Enclosing the natural occupation numbers of [CH₂CHCHCHCHOH]⁺

C₅H₇O⁺ is the planar all-trans zigzag CH₂–CH–CH–CH–CH–OH, numbered 1 to 6 in that order. Its chain bonds lie in the yz plane at ±30° to +y, with the even atoms towards +z, and all its angles are 120°, with the zigzag continued by the H on O6. It has C1–C2 = 1.36, C2–C3 = 1.43, C3–C4 = 1.39, C4–C5 = 1.39, C5–O6 = 1.29, C–H = 1.09 and O–H = 0.97 Å. Ĥ is the Coulomb Hamiltonian of 6 π electrons (38 more are frozen) in 6 orbitals: π₁² π₂² π₃² of Hartree–Fock (RHF) in cc-pVDZ, and the 3 virtual π combinations closest to the STO-3G space. Its rounded integrals define a finite-basis problem, not the continuum one. Energies are in mEh, with totals counted from E(RHF) = −268.020 Eh. The Fock levels are π₁ −802 (73% on O6), π₂ −636 (31% on C3), π₃ −521 (30% on C4), π₄ −97 (37% on C3), π₅ 86 and π₆ 203 (30% on C3). Percentages are uncertified weights of orbitals on atoms and, below, of vectors in excitations i → a of the RHF determinant (only the largest are listed).

ψ is the lowest of 175 ¹A′ states (in Cs), and n₁ ≥ … ≥ n₆ are the eigenvalues of its spin-summed one-electron density matrix. Given sharp floors L under its energy and β under the next level, bound them from the energies E and occupations of trial states φ: the normalized Møller–Plesset wavefunctions through a given order. Bounds are rounded outwards. Widths are taken from the printed bounds; other table entries, intermediate steps and diagnostics use unrounded values.

As an exception, sums of occupations come from their rounded bounds. The margin (±) from Weyl's inequality is rounded up.

The second ¹A′ level (82% π₃ → π₄), rounded down, is β = 166. A verified Cholesky factorization of Ĥ − β plus a rank-one term proves that only ψ lies below it (this step needs the whole matrix, and is not timed below). A converged Temple bound gives L ≈ −47.787. By Eckart, the angle between φ and ψ has sin²θ ≤ (E − L)/(β − L). Half of any orbital's occupation is a probability, sin²α, and no measurement separates two states by more than their angle, so α moves by at most θ. By min–max this holds for each n_k.

Order 2 lies 1.9729 above L, so θ ≤ arcsin √(1.9729/213.787) ≈ 0.09622. Its n₄ = 0.0441 has α = 0.1490, so ψ's lies between 2 sin²(0.1490 − θ) and 2 sin²(0.1490 + θ), in [0.005, 0.118]. Its n₃ = 1.9545 has α = 1.4193, so ψ's lies between 2 sin²(1.4193 − θ) and 2 sin²(1.4193 + θ), in [1.879, 1.994]. Weyl's inequality with the trace distance gives only n₄ = 0.0441 ± 0.193, which does not even prove it positive. The last column divides by the uncertified true n₄ = 0.0679.
φ | dimension | ms to find φ | E − L | θ ≤ | true θ (uncertified) | n₃ of φ | of ψ | n₄ of φ | of ψ | width/n₄
RHF | 1 | <0.1 | 47.8 | 0.493 | 0.25 | 2 | [1.552, 2] | 0 | [0, 0.448] | 6.6
order 1 | 55 | 0.4 | 8.00 | 0.195 | 0.12 | 1.9747 | [1.817, 2] | 0.0243 | [0, 0.181] | 2.7
order 2 | 165 | 0.6 | 1.97 | 0.0963 | 0.067 | 1.9545 | [1.879, 1.994] | 0.0441 | [0.005, 0.118] | 1.7
order 3 | 175 | 0.7 | 0.565 | 0.0515 | 0.038 | 1.9435 | [1.904, 1.973] | 0.0555 | [0.026, 0.095] | 1.0
order 4 | 175 | 0.8 | 0.178 | 0.0289 | 0.022 | 1.9381 | [1.916, 1.957] | 0.0615 | [0.043, 0.083] | 0.59
order 6 | 175 | 1 | 0.0205 | 0.00979 | 0.0077 | 1.9340 | [1.926, 1.941] | 0.0662 | [0.059, 0.074] | 0.22
order 8 | 175 | 1 | 0.00237 | 0.00333 | 0.0026 | 1.9330 | [1.9305, 1.9354] | 0.0675 | [0.0650, 0.0700] | 0.074

With order 8's θ ≤ 0.00333:
occupation | φ's natural orbital | in φ | α | in ψ
n₁ | 95% π₁ | 1.9890 | 1.4966 | [1.9880, 1.9900]
n₂ | 85% π₂ | 1.9586 | 1.4265 | [1.9567, 1.9606]
n₃ | 88% π₃ | 1.9330 | 1.3867 | [1.9305, 1.9354]
n₄ | 55% π₄ | 0.0675 | 0.1847 | [0.0650, 0.0700]
n₅ | 43% π₄ | 0.0302 | 0.1232 | [0.0286, 0.0319]
n₆ | 70% π₆ | 0.0216 | 0.1042 | [0.0202, 0.0231]

The weak occupations, from n₄ on, add up to [0.113, 0.125], while 6 less the others gives [0.114, 0.125]. Between 0.02 and 1.98, a common rule for choosing active orbitals, lie n₂ to n₆, and provably no others. Lowering L by 0.1 would widen n₄ to [0.052, 0.085], by 1 to [0.026, 0.126] and by 10 to [0, 0.301].

Varying C2–C3, with new orbitals, order 8 gives:
C2–C3 | E − L | β − L | θ ≤ | n₃ of φ | of ψ | n₄ of φ | of ψ
1.30 Å | 0.00230 | 209 | 0.00332 | 1.9320 (π₃) | [1.9296, 1.9345] | 0.0652 (π₄) | [0.0628, 0.0676]
1.43 Å | 0.00237 | 214 | 0.00333 | 1.9330 (π₃) | [1.9305, 1.9354] | 0.0675 (π₄) | [0.0650, 0.0700]
1.60 Å | 0.00218 | 223 | 0.00313 | 1.9320 (π₃) | [1.9296, 1.9343] | 0.0699 (π₅) | [0.0676, 0.0723]
1.70 Å | 0.00201 | 230 | 0.00296 | 1.9305 (π₃) | [1.9283, 1.9327] | 0.0712 (π₅) | [0.0690, 0.0735]